A ground-state bootstrap for a spin-½ chain of period two with YYX, ZX and Z terms

Each cell n ∈ ℤ has two spins ½, with Pauli matrices (Xₙ, Yₙ, Zₙ) and (X′ₙ, Y′ₙ, Z′ₙ), and

H = Σₙ [Y′ₙYₙ₊₁X′ₙ₊₁ + 2 ZₙX′ₙ + Zₙ].

Without a trial state, bound ⟨ZₙX′ₙ⟩ and the energy per cell, e, in every translation-invariant ground state.

Bounds are rounded outwards (lower ones down, upper ones up). Widths and percentages come from the printed bounds.

A ground state is stationary and no local operator A can lower its energy, so ⟨[H, A]⟩ = 0 and ⟨A†[H, A]⟩ ≥ 0. For example,

[H, Xₙ] = 2i(Yₙ + 2YₙX′ₙ − Y′ₙ₋₁ZₙX′ₙ),
[H, Zₙ] = 2i(Y′ₙ₋₁XₙX′ₙ),
[H, X′ₙ] = 2i(−Z′ₙYₙ₊₁X′ₙ₊₁),
[H, Z′ₙ] = 2i(−2ZₙY′ₙ − Y′ₙ₋₁YₙY′ₙ + X′ₙYₙ₊₁X′ₙ₊₁).

A semidefinite program over locally translation-invariant density matrices on five spins (ordered 1, 1′, 2, …) gives only ⟨ZₙX′ₙ⟩ ≥ −1. Each line adds one equation, or the real part of one inequality, rescaled and with its strings translated to the origin. It was picked for its gain and brevity, from up to 12 violated ones tried at that step. Its value at the previous optimum and the program's new bound follow. Any last steps that gained almost nothing are left out.
- A = Y′₁X₂: ⟨Z₁X′₁ − Y′₁Y₂ − 2Z₁Z′₁X₂ − 2Y′₁Y₂X′₂ − Y′₁Y₂Z′₂X₃⟩ = 0 (was −1.00), and now ⟨ZₙX′ₙ⟩ ≥ −0.967.

Starting afresh from ⟨ZₙX′ₙ⟩ ≤ 1:
- A = Z′₁ + iZ₁Y′₁: ⟨2Z₁X′₁ + Y′₁Y₂X′₂⟩ ≤ −2 (was 2.00), and now ⟨ZₙX′ₙ⟩ ≤ −0.626.
- A = Y′₁X₂: ⟨Z₁X′₁ − Y′₁Y₂ − 2Z₁Z′₁X₂ − 2Y′₁Y₂X′₂ − Y′₁Y₂Z′₂X₃⟩ = 0 (was 1.75), and now ⟨ZₙX′ₙ⟩ ≤ −0.769.
- A = 2X₁Y′₁ + iX₁Z′₁ − iY₁Y′₁: ⟨3Z₁ − X′₁ − 2Z₁X′₁ + Y′₁Y₂X′₂⟩ ≤ −2 (was 2.49), and now ⟨ZₙX′ₙ⟩ ≤ −0.833.

Starting afresh from e ≤ 3.099:
- A = X₁ − iY₁ + X₁X′₁: ⟨7Z₁ + 6X′₁ + 8Z₁X′₁ + 2Y′₁Y₂ + 3Y′₁Y₂X′₂⟩ ≤ −6 (was 21.39), and now e ≤ 0.176.
- A = Y′₁ + 2iZ′₁ − 2Z₁Y′₁: ⟨8Z₁ + 8X′₁ − 18Z₁X′₁ + 4Y′₁Y₂ − 9Y′₁Y₂X′₂⟩ ≥ 16 (was −20.90), and now e ≤ −0.771.
- A = 2X₁Y′₁ − 2iY₁Y′₁ + Y₁Z′₁: ⟨9Z₁ − 4X′₁ − 4Z₁X′₁ − 4Y′₁Y₂ + 6Y′₁Y₂X′₂⟩ ≤ −8 (was 17.39), and now e ≤ −2.343.

The state may be averaged over complex conjugation and over the Pauli strings that commute with H, which settles many equations. With the remaining ones that fit the window (for single strings A within it), and the inequalities of all A on k adjacent spins, the bounds are as follows. Where a smaller program happened to certify slightly more, the tables keep its bound. Widths are those of e, relative to the estimate |e| ≈ 3.09718 from the trial state below.

spins | k | equations | ⟨ZₙX′ₙ⟩ | e | width / |e| | time
4 | 1 | 2 | −1 to 0.223 | −3.103 to 0.001 | 100% | 0.07 s
5 | 2 | 6 | −0.96328 to −0.897 | −3.098 to −2.982 | 3.7% | 0.2 s
6 | 3 | 25 | −0.96328 to −0.96268 | −3.0974 to −3.0959 | 0.048% | 0.5 s
7 | 4 | 65 | −0.96325 to −0.96320 | −3.09728 to −3.09710 | 0.0058% | 12 s

A matrix-product state of bond dimension 8 has ⟨ZₙX′ₙ⟩ = −0.96325 and proves e ≤ −3.09718. On seven spins:

conditions | ⟨ZₙX′ₙ⟩
equations only | −0.96327 to 0.964
equations, k = 1 | −0.96327 to 0.073
equations, k = 2 | −0.96325 to −0.9608
equations, k = 3 | −0.96325 to −0.96289
equations, k = 4 | −0.96325 to −0.96320
e ≤ −3.09718 only | −0.96360 to −0.96289
equations, k = 4, e ≤ −3.09718 | −0.96325 to −0.96322

Without a trial state, the best bounds are −0.96325 ≤ ⟨ZₙX′ₙ⟩ ≤ −0.96320 and −3.09728 ≤ e ≤ −3.09710. They come from the first table's row for seven spins. The programs' certificates are not printed.